Bound states of a network with seven attractive vertices and three leads

The wires are AD, BC, CF, CJ, FI of length 1; AB, AG, BE, DG, EG, GH, HI, HJ of length 2. Half-infinite leads start at C, D and J. A continuous ψ has the energy ∫ψ′² + Σαψ(vertex)², with α = −2 at A, B and J; α = −1 at E, F, G and I; α = 1 at C, D and H. Count the levels λ = −κ² below the continuum, and bound them.

Bounds on λ and κ are rounded outwards (lower ones down, upper ones up), and for the supersolution κ coth κℓ is rounded down and κ/sinh κℓ up. Percentages and factors come from the printed bounds, and are rounded up.

For given vertex values, named after the vertices, the least energy is approached with ψ linear on the wires and nearly constant on the leads:

4C² + 5D²/2 + F² + G² + 5H²/2 + I²/2 − J²/2 − AB − 2AD − AG − 2BC − BE − 2CF − 2CJ − DG − EG − 2FI − GH − HI − HJ
= (5/2)(D − 2A/5 − G/5)² − (2/5)(A + 5B/4 + 7G/4)² + (F − C − I)² − (1/2)(I + 2C + H)² − (1/2)(J + 2C + H)² + 7(C − B/7 + 2H/7)² + (41/14)(H + 4B/41 − 7G/41)² + (149/328)(B − 164E/149 + 303G/149)² − (82/149)(E − 77G/82)² + (53/82)G².

With four negative squares, there are exactly four negative levels.

Cutting every wire at its midpoint lowers all levels, and forcing ψ = 0 at a vertex's neighbours raises the lowest. Either way, each attractive vertex is left at the centre of a star, whose κ solves one equation.

vertex | cut star | pinned star
A, B | κ[tanh(κ/2) + 2 tanh(κ)] = 2, κ ≤ 1.005 | unbound: Σ1/ℓ = 2 ≥ 2
E | κ[2 tanh(κ)] = 1, κ ≤ 0.772 | unbound: Σ1/ℓ = 1 ≥ 1
F | κ[2 tanh(κ/2)] = 1, κ ≤ 1.044 | unbound: Σ1/ℓ = 2 ≥ 1
G | κ[4 tanh(κ)] = 1, κ ≤ 0.522 | unbound: Σ1/ℓ = 2 ≥ 1
I | κ[tanh(κ/2) + tanh(κ)] = 1, κ ≤ 0.888 | unbound: Σ1/ℓ = 3/2 ≥ 1
J | κ[1 + tanh(κ/2) + tanh(κ)] = 2, κ ≤ 0.926 | κ[1 + coth(κ) + coth(2κ)] = 2, κ ≥ 0.368

So −1.09 ≤ λ₁ ≤ −0.135.

For given vertex values, the least energy plus κ²∫ψ² is a quadratic form. Its matrix Q has the diagonal α + κ×(leads) + Σκ coth κℓ and the off-diagonals −κ/sinh κℓ. At κ = 0.76, (κ coth κℓ, κ/sinh κℓ) is (1.185, 0.910) for ℓ = 1; (0.836, 0.350) for ℓ = 2. Rounded down and applied to (42, 56, 22, 12, 37, 42, 15, 9, 41, 30), Q gives

A: 0.857×42 − 0.350×(56 + 15) − 0.910×12 = 0.224
B: 0.857×56 − 0.350×(42 + 37) − 0.910×22 = 0.322
C: 5.315×22 − 0.910×(56 + 42 + 30) = 0.45
D: 3.781×12 − 0.910×42 − 0.350×15 = 1.902
E: 0.672×37 − 0.350×(56 + 15) = 0.014
F: 1.370×42 − 0.910×(22 + 41) = 0.21
G: 2.344×15 − 0.350×(42 + 12 + 37 + 9) = 0.16
H: 3.508×9 − 0.350×(15 + 41 + 30) = 1.472
I: 1.021×41 − 0.910×42 − 0.350×9 = 0.491
J: 0.781×30 − 0.910×22 − 0.350×9 = 0.26

Such a positive vector with no negative row (a supersolution) makes Q positive semidefinite, so λ₁ ≥ −0.5776. In general Q has one negative pivot for each level below −κ². Take the pivots from A to J.

At κ = 0.755 they are 0.848, 0.703, 4.12, 2.53, 0.417, 1.13, 1.18, 3.39, 0.209, 0.0041, and at 0.754 the negative one is J's −0.027, so −0.5701 ≤ λ₁ ≤ −0.5685.
At κ = 0.64 they are 0.627, 0.390, 2.80, 0.604, −1.92, 1.22, 3.40, 3.20, 0.070, 0.018, and at 0.639 the negative ones are E's −2.1 and J's −0.0032, so −0.4096 ≤ λ₂ ≤ −0.4083.
At κ = 0.439 they are 0.308, −0.323, 7.53, 3.73, 0.253, 0.926, 1.46, 2.73, −0.427, 0.00024, and at 0.438 the negative ones are B's −0.33, I's −0.43 and J's −0.0025, so −0.19273 ≤ λ₃ ≤ −0.19184.
At κ = 0.338 they are 0.186, −0.973, 5.44, 2.82, 0.0043, −0.219, 33.2, 2.72, −0.249, 0.022, and at 0.337 the negative ones are B's −0.98, F's −1.5, I's −0.28 and J's −0.018, so −0.11425 ≤ λ₄ ≤ −0.11356.

Against those upper bounds, κ² of the deepest cut stars overstates the binding energies by at most 92%, a factor of 2.5, a factor of 5.3 and a factor of 7.6, and the supersolution, with κ set just above the numerical ground state's, overstates the first by at most 1.7%.